Ground-state bootstrap of coupled anharmonic modes

On the whole of ℝ², with ħ = 1, H = ½(p_x² + p_y²) + V and
  V = −2x² + x⁴ + 0.5y² + y⁴ + 0.1x²y + xy³ − 0.25y.
Bound the ground energy E₀ on both sides.

Bounds, including derived ones, are rounded outwards (lower ones down, upper ones up). Widths and growth factors come from the printed numbers, and keep two significant digits.

The partial derivatives of V are
  V_x = 4x³ + y³ + 0.2xy − 4x
  V_y = 3xy² + 4y³ + 0.1x² + y − 0.25
Stationarity, ⟨[H, O]⟩ = 0, gives
  O = xp_x: ⟨p_x²⟩ = 4⟨x⁴⟩ + ⟨xy³⟩ + 0.2⟨x²y⟩ − 4⟨x²⟩
  O = yp_y: ⟨p_y²⟩ = 3⟨xy³⟩ + 4⟨y⁴⟩ + 0.1⟨x²y⟩ + ⟨y²⟩ − 0.25⟨y⟩
  O = p_x: 4⟨x³⟩ + ⟨y³⟩ + 0.2⟨xy⟩ − 4⟨x⟩ = 0
  O = p_y: 3⟨xy²⟩ + 4⟨y³⟩ + 0.1⟨x²⟩ + ⟨y⟩ − 0.25 = 0
So E₀ = ⟨ε⟩, with ε = 3x⁴ + 3xy³ + 3y⁴ + 0.25x²y − 4x² + y² − 0.375y.

Every state has ⟨O†O⟩ ≥ 0, and the ground state also has ⟨O†[H, O]⟩ ≥ 0, as O cannot lower its energy. For O = ∂_x + W, with a polynomial W, these are ⟨P⟩ ≥ 0 and ⟨N⟩ ≥ 0, where
  P = xV_x + W² − W_x, N = ½V_xx − 2WV_x + 0.5|∇W|², and likewise in the other variables.

From below:
  O = ∂_x + 0.5x + 0.2y: P₁ = 4x⁴ + xy³ + 0.2x²y − 3.75x² + 0.2xy + 0.04y² − 0.5
  O = ∂_y − 0.1 + 0.2x + 1.3y + 0.1x² + 0.1y²: P₂ = 0.01x⁴ + 0.02x²y² + 3xy³ + 4.01y⁴ + 0.04x³ + 0.36x²y + 0.04xy² + 0.26y³ + 0.02x² + 0.52xy + 2.67y² − 0.04x − 0.71y − 1.29
  ε − 0.5P₁ − 0.5P₂ = 0.995x⁴ − 0.01x²y² + xy³ + 0.995y⁴ − 0.02x³ − 0.03x²y − 0.02xy² − 0.13y³ − 2.135x² − 0.36xy − 0.355y² + 0.02x − 0.02y + 0.895
This equals −0.5 + vᵀGv, where the positive pivots of G's Gaussian elimination show that it is a sum of squares:
  v = (y², xy, x², y, x, 1), G = [0.995, 0.5, −0.161, −0.065, −0.0027, −0.213; 0.5, 0.312, 0, −0.0073, −0.0237, −0.191; −0.161, 0, 0.995, 0.0087, −0.01, −1.08; −0.065, −0.0073, 0.0087, 0.071, 0.011, −0.01; −0.0027, −0.0237, −0.01, 0.011, 0.025, 0.01; −0.213, −0.191, −1.08, −0.01, 0.01, 1.395], pivots ≈ 1.0, 0.061, 0.86, 0.055, 0.0083, 0.030
Hence E₀ ≥ −0.5.

From above:
  O = ∂_x + 2.5x: N₃ = −20x⁴ − 5xy³ − x²y + 26x² + 0.1y + 1.125
  O = ∂_y + 2.6y: N₄ = −15.6xy³ − 20.8y⁴ − 0.52x²y + 3xy + 0.8y² + 1.3y + 3.88
  −ε − 0.153N₃ − 0.202N₄ + 0.004V_x − 0.024V_y = 0.06x⁴ + 0.9162xy³ + 1.2016y⁴ + 0.016x³ + 0.00804x²y − 0.072xy² − 0.092y³ + 0.0196x² − 0.6052xy − 1.1616y² − 0.016x + 0.0731y − 0.949885
This equals −1.33 + vᵀGv:
  v = (y², xy, x², y, x, 1), G = [1.2016, 0.4581, −0.12, −0.046, −0.004, −0.59; 0.4581, 0.24, 0, −0.032, 0.009, −0.29; −0.12, 0, 0.06, −0.00498, 0.008, 0.003; −0.046, −0.032, −0.00498, 0.0184, −0.0126, 0.03655; −0.004, 0.009, 0.008, −0.0126, 0.0136, −0.008; −0.59, −0.29, 0.003, 0.03655, −0.008, 0.380115], pivots ≈ 1.2, 0.065, 0.016, 0.013, 0.0038, 0.019
Hence E₀ ≤ 1.33.

Give weight 1 to x and y and weight 2 to each momentum. Both conditions, for all O up to a total weight, and stationarity, for products of two such O, form a semidefinite program in the moments. Its least and greatest ⟨H⟩ bound E₀, and its duals are checked exactly. The width between the bounds is relative to the zero-point energy, E₀ − min V ≈ 1.65.

constraints | free moments | lower | upper | width | seconds
⟨V⟩ with position moments only | 14 | −1.0192 | none | — | 0.02
weight 2, without ⟨O†[H, O]⟩ ≥ 0 | 11 | −0.35 | none | — | 0.03
weight 2 (8 operators) | 17 | −0.35 | 1.21 | 0.95 | 0.04
weight 3 (16 operators) | 35 | 0.589 | 0.88 | 0.18 | 0.1
weight 4 (30 operators) | 52 | 0.63120 | 0.717 | 0.052 | 0.6
weight 5 (50 operators) | 85 | 0.6316986 | 0.63221 | 3.1×10⁻⁴ | 3
weight 6 (80 operators) | 115 | 0.63170612 | 0.6317096 | 2.1×10⁻⁶ | 12
weight 7 (120 operators) | 167 | 0.63170630 | 0.63170633 | 1.8×10⁻⁸ | 74

Trial states give E₀ ≤ 0.668 (Hartree product) and E₀ ≤ 0.63170631 (44 oscillator states a variable). The bootstrap's upper bound passes the first at weight 5.

With constraints left out at weight 5, each bound's distance from the opposite end of the best interval, [0.63170630, 0.63170631], grows by the factor in brackets:

restriction | lower | upper
momenta appear in no product | 0.579 (×6800) | 0.98 (×690)
⟨O†O⟩ only without momenta | 0.6290 (×350) | 0.652 (×40)
⟨O†O⟩ only to weight 4 | 0.631640 (×8.6) | 0.647 (×30)
no O of weight 5 acts on x | 0.63122 (×63) | 0.715 (×170)
no O of weight 5 acts on y | 0.63152 (×24) | 0.6391 (×15)

The same constraints bound other means. The further columns are uncertified.

mean of | certified at weight 5 | a loose optimum at weight 2, without ⟨O†[H, O]⟩ ≥ 0 | Hartree product state
x | [−0.0516, −0.0496] | −0.00033 | −0.064
y | [0.06402, 0.06442] | 0.028 | 0.063
x² | [0.60301, 0.60322] | 1.11 | 0.58
y² | [0.28697, 0.28703] | 0.40 | 0.26
xy | [−0.09172, −0.09158] | −0.16 | −0.0040
x⁴ | [0.77746, 0.77786] | 1.24 | 0.73
p_x² | [0.62079, 0.62164] | 0.24 | 0.60

The covariance of x and y is in [−0.08855, −0.08825], so they are anticorrelated. The variance of y is at least 0.282, so the dipole sum rule makes its polarizability at least 4 × 0.282² ≥ 0.318. The harmonic approximation min V + ½Σω, with min V ≈ −1.0192 and ω ≈ 0.588, 2.825, gives 0.6873, which is provably too high.